Ground-state phase diagram of the 4-state Potts model on the Shastry–Sutherland lattice

The infinite Shastry–Sutherland lattice has sites (1,−2), (−2,−1), (2,1), (−1,2), repeated with periods (6,0) and (0,6), with metric R² = x² + y². Each site has one of 4 colours s, and H = Σ J δ(sᵢ, sⱼ), counting each pair once, with couplings labelled by symmetry class.

class | R² | example | pairs per site
1 | 8 | (4,−1) to (2,1) | 1/2
2 | 10 | (2,1) to (−1,2) | 2
6 | 36 | (−4,1) to (2,1) | 2

Bound the ground-state energy per site, E₀, for all real J₁, J₂ and J₆.

With spatial averages P = ⟨δ(sᵢ, sⱼ)⟩, the energy per site is E = (1/2)J₁P₁ + 2J₂P₂ + 2J₆P₆. An inequality that holds in every state of a small cluster can be averaged over all the cluster's symmetry images. That makes it a linear constraint on these moments in any configuration, periodic or not. Below, a, b, c, … are the values on a cluster's sites, in order, and brackets give the classes of their pairs.

On the triangle a (1,−2), b (2,1), c (1,4) [ab, bc in class 2; ac in 6], weights 1, −1, 1 give ⟨Σ N²⟩ = 3 − 4P₂ + 2P₆ ≥ 1, or L₁ = 1 − 2P₂ + P₆ ≥ 0. Here N is the total weight of the sites of one colour, and 4 integers with a given sum have the least Σ N² when as equal as possible.
On the triangle a (2,1), b (−1,2), c (1,4) [bc in 1; ab, ac in 2], weights −1, 1, 1 give ⟨Σ N²⟩ = 3 + 2P₁ − 4P₂ ≥ 1, or L₂ = 1 + P₁ − 2P₂ ≥ 0.

These, with the obvious P₁ ≥ 0, 1 − P₁ ≥ 0, P₂ ≥ 0, P₆ ≥ 0 and 1 − P₆ ≥ 0, enclose a polytope with 8 vertices. As E is linear, its least value at a vertex bounds E₀ from below.

vertex | k with Lₖ = 0 | P₁ | P₂ | P₆ | E
I | 1, 2 | 1 | 1 | 1 | (J₁ + 4J₂ + 4J₆)/2
II | – | 1 | 0 | 1 | (J₁ + 4J₆)/2
III | 2 | 0 | 1/2 | 1 | J₂ + 2J₆
IV | – | 0 | 0 | 1 | 2J₆
V | 1 | 1 | 1/2 | 0 | (J₁ + 2J₂)/2
VI | – | 1 | 0 | 0 | J₁/2
VII | 1, 2 | 0 | 1/2 | 0 | J₂
VIII | – | 0 | 0 | 0 | 0

Periodic structures realize these:
I: colour 1 everywhere.
II: colour 1 where x ≡ 1 mod 2; otherwise colour 2 (4-site cell).
III: colour 1 where y ≡ 2 mod 3; otherwise colour 2 (4-site cell).
IV: colour 1 where x ≡ 2 mod 6; colour 2 for 1; colour 3 for 5; otherwise colour 4 (4-site cell).
V: colour 1 where x + y ≡ 1 mod 4; otherwise colour 2 (8-site cell).
VI: colour 1 where x + y ≡ 3 mod 12; colour 2 for 9; colour 3 for 1, 5; otherwise colour 4 (8-site cell).
VII: colour 1 where 3x + y ≡ 1, 11 mod 12; otherwise colour 2 (8-site cell).
VIII: colour 1 at (1,−2), (−1,2); colour 2 at (5,2), (1,4); colour 3 at (−2,−1), (2,1); otherwise colour 4, with periods (6,6), (6,−6) (8-site cell).

As all 8 are realized, the bound is always exact. A realized vertex is a ground state wherever no adjacent vertex (in brackets) is lower, for example:
II: J₂ ≥ 0 (I), J₁ ≤ 0 (IV), J₆ ≤ 0 (VI).
III: J₁ + 2J₂ ≥ 0 (I), J₂ ≤ 0 (IV), J₆ ≤ 0 (VII).
IV: J₁ ≥ 0 (II), J₂ ≥ 0 (III), J₆ ≤ 0 (VIII).
V: J₂ + 2J₆ ≥ 0 (I), J₂ ≤ 0 (VI), J₁ ≤ 0 (VII).
VI: J₆ ≥ 0 (II), J₂ ≥ 0 (V), J₁ ≤ 0 (VIII).
VII: J₁ + 2J₂ + 4J₆ ≥ 0 (I), J₆ ≥ 0 (III), J₁ ≥ 0 (V), J₂ ≤ 0 (VIII).
VIII: J₆ ≥ 0 (IV), J₁ ≥ 0 (VI), J₂ ≥ 0 (VII).

The last table starts from the box in which each moment has its own range, and admits the Lₖ by cluster size. It counts the region's vertices and those that a structure realizes. The searches whose results were kept took under 0.01 s, with candidate clusters and inequalities already listed.

inequalities | vertices | realized | relative volume
none | 8 | 5 | 1.50
up to 3 sites | 8 | 8 | 1.00